Lower bounds from smaller clusters, for a biexciton with hole mass 1.5 and electron masses 2 and 1 in a plane

Four point charges move in a continuous plane, with H = Σ pᵢ²/2mᵢ + Σᵢ<ⱼ qᵢqⱼ/rᵢⱼ and ħ = 1. Particles 1 to 4 have charges −1, +1, +1, −1 and masses 2, 1.5, 1.5, 1. E is the bottom of the spectrum, at zero total momentum, with identical particles symmetric in space. Labels such as 12 name groups of particles. Bound E by splitting H.

Bounds are rounded outwards (lower ones down, upper ones up), with each ν in the sums over pairs rounded down. Gaps, and percentages of them, come from the printed numbers.

If H is split into pieces, E is at least the sum of their ground energies. An attraction −g/r with kinetic energy νk²/2, where the momentum k is conjugate to the separation, has the ground energy −2g²/ν. An isolated pair has ν = 1/mᵢ + 1/mⱼ:
attracting pairs | g | ν | energy alone
12, 13 | 1 | 7/6 | −12/7
24, 34 | 1 | 5/3 | −1.2

Drop the repulsions (14, 23) and divide each particle's kinetic energy equally among its attractions. Rounded down, the pairs get ν₁₂ = ν₁₃ = 7/12; ν₂₄ = ν₃₄ = 5/6, so E ≥ −2[2 × 1/(7/12) + 2 × 1/(5/6)] ≥ −11.658. Better, particle 1 gives 0.5 to 12 and 0.5 to 13; 2 gives 0.69 to 12 and 0.31 to 24; 3 gives 0.69 to 13 and 0.31 to 34; 4 gives 0.5 to 24 and 0.5 to 34. Then ν₁₂ = ν₁₃ = 0.71; ν₂₄ = ν₃₄ = 0.7066, and E ≥ −2[2 × 1/0.71 + 2 × 1/0.7066] ≥ −11.295.

At zero total momentum p₁ can be eliminated, and any combination Σcₙpₙ with cⱼ − cᵢ = 1 (and c₁ = 0) is conjugate to the separation of i and j. A semidefinite program picks
k₁₂ = p₂ + 0.325p₃ + 0.524p₄, ν₁₂ = 0.925
k₁₃ = 0.325p₂ + p₃ + 0.524p₄, ν₁₃ = 0.925
k₂₄ = −0.331p₂ + 0.139p₃ + 0.669p₄, ν₂₄ = 1.108
k₃₄ = 0.139p₂ − 0.331p₃ + 0.669p₄, ν₃₄ = 1.108
To three decimals, Σνk² is 1.166p₂² + 1.166p₃² + 1.5p₄² + 0.999p₂·p₃ + p₂·p₄ + p₃·p₄, and twice the kinetic energy is 1.167p₂² + 1.167p₃² + 1.5p₄² + p₂·p₃ + p₂·p₄ + p₃·p₄. Unrounded, the latter minus the former is positive semidefinite. So E ≥ −2[2 × 1/0.925 + 2 × 1/1.108] ≥ −7.935.

A triple can also keep part of a repulsion. Each takes a positive part of the kinetic form, which fixes its three ν (rounded here, with their shares of the isolated values; the rest of each is spent in triples that lack that pair). Its energy is at least inf (hφ)/φ for its Hamiltonian h and any φ > 0 (Barta). Here log φ is a polynomial of 255 terms in compactified distances, and Bernstein expansions verify the infimum. With optimized shares:
123: potential −0.62/r₁₂ − 0.62/r₁₃ + 0.68/r₂₃, with ν₁₂ = 0.6784 (58%), ν₁₃ = 0.6784 (58%), ν₂₃ = 0.2287 (17%). Its pair 12 alone would have −1.133, and the triple is above −1.2723.
124 (and likewise 134): potential −0.38/r₁₂ − 0.62/r₂₄ + 0.5/r₁₄, with ν₁₂ = 0.4510 (39%), ν₂₄ = 0.8924 (54%), ν₁₄ = 0.1936 (13%). Its pair 24 alone would have −0.8615, and the triple is above −0.9100.
234: potential −0.38/r₂₄ − 0.38/r₃₄ + 0.32/r₂₃, with ν₂₄ = 0.6217 (37%), ν₃₄ = 0.6217 (37%), ν₂₃ = 0.0702 (5.3%). Its pair 24 alone would have −0.4645, and the triple is above −0.6412.
So E ≥ −1.2723 − 2 × 0.9100 − 0.6412 ≥ −3.734.

From above, 200 correlated Gaussians give E ≤ −3.195, in ball arithmetic. Relative to that energy:
pieces | E ≥ | gap | seconds
pairs, equal shares | −11.658 | 265% | –
pairs, tuned shares | −11.295 | 254% | –
pairs, mixed momenta | −7.935 | 148% | 0.02
triples | −3.734 | 17% | 160
Thus −3.734 ≤ E ≤ −3.195, from the row for triples. Triples close 89% of the gap that pairs leave.

The rest is uncertified. The triples' own trial energies add up to −3.684, so up to about 9.3% of their gap comes from bounding them, and the rest from the splitting. With the repulsions dropped, the best triples would give about −7.64. In the Gaussian state the repulsion is 1.23 (14) and 1.26 (23), or 53% of the pairs' gap of 4.740. Each triple's mean in that state exceeds its bound. The last column is the loss, relative to |E|, of the best splitting without that triple and its copies.
triple | mean | excess, over all copies | loss without it
123 | −1.1451 | 0.1272 | 17%
124 (×2) | −0.7630 | 0.2940 | 49%
234 | −0.5245 | 0.1167 | 5.6%

The relaxations' optimal ⟨1/r⟩, beside the Gaussian state's:
pairs | coupling | pairs' optimum | triples' optimum | Gaussians
12, 13 | −1 | 4.32 | 2.6 | 2.54
14 | +1 | dropped | 1.1 | 1.23
23 | +1 | dropped | 1.1 | 1.26
24, 34 | −1 | 3.61 | 2.1 | 1.91